Exactly solvable pieces for the SU(3) Heisenberg model on the pendant-spin Cairo pentagonal lattice, J = (1, 1, 1, 1)

SU(3) spins, each with three colours, sit on the infinite Cairo pentagonal lattice with one extra site hanging from every site. Its 2D cell has twelve sites (A1, A2, B1 to B4, C1, C2, D1 to D4), and B3(1,0) is B3 shifted by (1,0) cells. Each cell's 16 bonds form four symmetry classes:
class 1, J₁ = 1: A1–B1, A1–B2, A1–B3(1,0), A1–B4, A2–B1(0,1), A2–B2(−1,1), A2–B3, A2–B4 (making a connected net)
class 2, J₂ = 1: B1–B3, B2–B4(0,−1) (making dimers)
class 3, J₃ = 1: A1–C1, A2–C2 (to the pendant sites, making dimers)
class 4, J₄ = 1: B1–D3, B2–D4, B3–D1, B4–D2 (to the pendant sites, making dimers)
H = Σ J Pᵢⱼ counts each bond once, and Pᵢⱼ swaps two sites' colours. Bound the ground-state energy per site, e.

Decimal bounds are rounded outwards (lower ones down, upper ones up). Gaps and percentages come from the printed numbers.

Let pₖ be the mean of ⟨P⟩ over class k. The classes have 2/3, 1/6, 1/6 and 1/3 bonds per site, so e = (2/3)p₁ + (1/6)p₂ + (1/6)p₃ + (1/3)p₄. An operator inequality on a small piece, averaged over its symmetry copies, constrains p₁, p₂, p₃ and p₄ in any state. Minimizing e under such constraints gives a lower bound. A piece's sites are numbered as listed. The sum C of all swaps within a set equals Σ (column − row) over the boxes of its Young diagram, which has at most three rows, and subsets' diagrams combine by the Littlewood–Richardson rule. Diagrams are given by row lengths, in the order of the C terms.

Single bonds allow −1 ≤ p₁, p₂, p₃, p₄ ≤ 1, so e ≥ −4/3, with the optimum p = (−1, −1, −1, −1).

Stars.
(a) On the four-arm star {B1, A1, B3, D3, A2(0,−1)}, P₁₂+P₁₃+P₁₄+P₁₅ = C(1…5) − C(2…5) has minimum −2, at [2,2,1] [2,2] (C = −2, 0) and [3,1,1] [3,1] (C = 0, 2), and next −1, at [4,1] [4] (C = 5, 6). Its bonds 1–2, 1–5 (class 1), 1–3 (class 2) and 1–4 (class 4) give 2p₁ + p₂ + p₄ ≥ −2, which the last optimum's −4 violates.
(b) On the five-arm star {A1, B1, B2, B4, C1, B3(1,0)}, P₁₂+P₁₃+P₁₄+P₁₅+P₁₆ = C(1…6) − C(2…6) has minimum −2, at [3,2,1] [3,2] (C = 0, 2) and [4,1,1] [4,1] (C = 3, 5), and next −1, for example at [2³] [2,2,1] (C = −3, −2). Its bonds 1–2, 1–3, 1–4, 1–6 (class 1) and 1–5 (class 3) give 4p₁ + p₃ ≥ −2, which the last optimum's −5 violates.
By p₃ ≥ −1, p₄ ≥ −1, (a) and (b), e = (1/12)p₃ + (1/6)p₄ + (1/6)(2p₁ + p₂ + p₄) + (1/12)(4p₁ + p₃) ≥ −1/12 − 1/6 − 1/3 − 1/6 = −3/4, now at p = (−1/4, −1/2, −1, −1).

Trial states give upper bounds.
A group of n sites, antisymmetrized in n colours, has P = −1 inside. Between groups of n and m sites with s colours in common, ⟨P⟩ = s/(nm).
Colour {A1, B4, C1} with 1,2,3, {A2, C2} with 1,3, {B1, D3} with 2,3, {B2, D4} with 1,2, {B3, D1} with 1,2 and {D2} with 1, and repeat in every cell. Then p₁ = (−1 + 3 × 1/4 + 4 × 1/3)/8 = 13/96, p₂ = (1/4 + 1/3)/2 = 7/24, p₃ = −1 and p₄ = (3 × (−1) + 1/3)/4 = −2/3, so e ≤ −1/4 = −0.25.
Random colours have e = 4/9, and the trial state gains 25/36 on that.

Each row keeps the pieces above it, except in the last column. Gaps run from the exact fractions above to the −1/4 of the trial state, relative to that gain.
pieces added | inequalities kept for these pieces (the strongest for each left side) | e ≥ | gap | e ≥ from these and single bonds
single bonds | 8 | −1.3334 | 156% | −1.3334
stars | 12 | −0.7500 | 72% | −0.7500
Of the inequalities kept in all rows together, ten aren't printed above, as no bound in the table needs them.

So −0.7500 ≤ e ≤ −0.2500. The trial state leaves slack 0 in p₃ ≥ −1, 1/3 in p₄ ≥ −1, 91/48 in (a) and 37/24 in (b). Multiplied by 1/12, 1/6, 1/6 and 1/12, that is 0%, 11%, 63% and 26% of the gap of 1/2. With e ≤ −1/4, the inequalities above force −0.750 ≤ p₁ ≤ 0.625; p₄ ≤ 0.750.

With unweighted pieces alone, the bound depends on the number of colours as follows:
colours | inequalities that decide | e ≥
2 | p₂ + p₄ ≥ −1 (two-arm star); 2p₁ + p₃ ≥ −1 (three-arm star); 2p₁ + p₄ ≥ −1 (three-arm star) | −1/2
3 | p₃ ≥ −1 (bond); p₄ ≥ −1 (bond); 2p₁ + p₂ + p₄ ≥ −2 (four-arm star); 4p₁ + p₃ ≥ −2 (five-arm star) | −3/4
4 | p₃ ≥ −1 (bond); p₄ ≥ −1 (bond); 2p₁ + p₂ + p₄ ≥ −3 (four-arm star); 4p₁ + p₃ ≥ −3 (five-arm star) | −1
5 | p₂ ≥ −1 (bond); p₄ ≥ −1 (bond); 4p₁ + p₃ ≥ −4 (five-arm star) | −7/6
6 or 8 | p₁ ≥ −1 (bond); p₂ ≥ −1 (bond); p₃ ≥ −1 (bond); p₄ ≥ −1 (bond) | −4/3